The best order of 6 unequal screened charges in a linear harmonic trap

6 classical particles move on the x axis: 3 of kind A (charge q = 1, trap energy 0.5x² − 0.2x) and 3 of kind B (charge q = 4, trap energy 2x²). A pair at distance r adds qq′ exp(−r)/r. Find the order in the ground state, and enclose its energy E₀.

Bounds, including the cost of other orders, are rounded outwards (lower ones down, upper ones up), and the closest rival's energy down and its slack up. Percentages come from the printed bounds.

In a fixed order each pair energy is convex in x′ − x, so it lies above its tangent at trial positions, a constant force qq′ e⁻ʳ(1 + r)/r². The particles then decouple. With G the net force on one from the others and the linear term, minimizing kx²/2 − Gx, where k = q, gives E ≥ E_trial − Σ (kx − G)²/(2k) for that whole order. Take BBBAAA at −1.755, −0.473, 0.718, 1.6, 2.182, 2.858. For each later particle, a row gives the distance, the pair energy and the force on that particle.
B₁ | 1.282, 3.463111, 6.16445 | 2.473, 0.545614, 0.76624 | 3.355, 0.041621, 0.05403 | 3.937, 0.019819, 0.02485 | 4.613, 0.008604, 0.01047
B₂ | 1.191, 4.082851, 7.51094 | 2.073, 0.242755, 0.35986 | 2.655, 0.105912, 0.1458 | 3.331, 0.042939, 0.05583
B₃ | 0.882, 1.877343, 4.00585 | 1.464, 0.631992, 1.06368 | 2.14, 0.219916, 0.32268
A₄ | 0.582, 0.960103, 2.60976 | 1.258, 0.225932, 0.40553
A₅ | 0.676, 0.752437, 1.86551
particle | G | kx | slack
B₁ | −7.02004 | −7.02 | 2.0×10⁻¹⁰
B₂ | −1.90798 | −1.892 | 3.2×10⁻⁵
B₃ | 2.88497 | 2.872 | 2.1×10⁻⁵
A₄ | 1.60445 | 1.6 | 9.9×10⁻⁶
A₅ | 2.17858 | 2.182 | 5.8×10⁻⁶
A₆ | 2.86002 | 2.858 | 2.0×10⁻⁶
The rows' pair energies sum to 4.078769 + 4.474457 + 2.729251 + 1.186035 + 0.752437, and the trap adds 14.055200. The minimum for BBBAAA is therefore in [27.27607, 27.27615].

trial for BBBAAA | lower | upper | gap/E₀
equal spacing 0.9 from −1.35, matched to the equilibrium | −9 | 32 | 150%
equilibrium rounded to 0.1 | 27.224 | 27.296 | 0.26%
equilibrium rounded to 0.01 | 27.2699 | 27.2769 | 0.026%
equilibrium rounded to 0.001 | 27.276076 | 27.276147 | 0.00026%

The closest rival, ABBBAA, taken at −2.454, −1.363, −0.136, 1.068, 2.038, 2.742, has the unbalanced forces 0.0032, −0.0141, 0.0173, −0.0047, −0.0044, 0.0008, so it can't go below its energy less its slack, 27.2990 − 0.0001 = 27.2989. Certifying all 20 orders at their equilibria, in interval arithmetic, took 0.03 s. The table has the lowest 14 and the highest two.
rank | order | spacings | E, at least
1 | BBBAAA | 1.28, 1.19, 0.88, 0.58, 0.68 | 27.276140
2 | ABBBAA | 1.09, 1.23, 1.20, 0.97, 0.70 | 27.2990
3 | BBABAA | 1.27, 0.81, 0.81, 0.96, 0.70 | 27.838
4 | BABBAA | 0.88, 0.82, 1.19, 0.97, 0.70 | 27.939
5 | AABBBA | 0.68, 0.93, 1.19, 1.23, 1.14 | 28.152
6 | ABBABA | 1.09, 1.22, 0.82, 0.83, 1.13 | 28.156
7 | ABABBA | 1.08, 0.84, 0.80, 1.22, 1.14 | 28.41
8 | BABABA | 0.88, 0.82, 0.81, 0.83, 1.13 | 28.81
9 | BBAABA | 1.27, 0.78, 0.48, 0.80, 1.12 | 28.88
10 | BAABBA | 0.85, 0.49, 0.77, 1.21, 1.13 | 29.23
11 | AABBAB | 0.68, 0.92, 1.18, 0.83, 0.86 | 29.42
12 | ABBAAB | 1.09, 1.21, 0.79, 0.49, 0.83 | 29.60
13 | ABABAB | 1.08, 0.83, 0.80, 0.82, 0.86 | 29.69
14 | AABABB | 0.68, 0.92, 0.81, 0.79, 1.26 | 29.83
19 | BAABAB | 0.84, 0.49, 0.77, 0.82, 0.85 | 30.52
20 | BAAABB | 0.83, 0.47, 0.46, 0.75, 1.25 | 31.17
The first equilibrium's energy is at most 27.276141. So 27.276140 ≤ E₀ ≤ 27.276141, and the ground state is BBBAAA. Any other order costs at least 0.022 more, about 0.081% of E₀.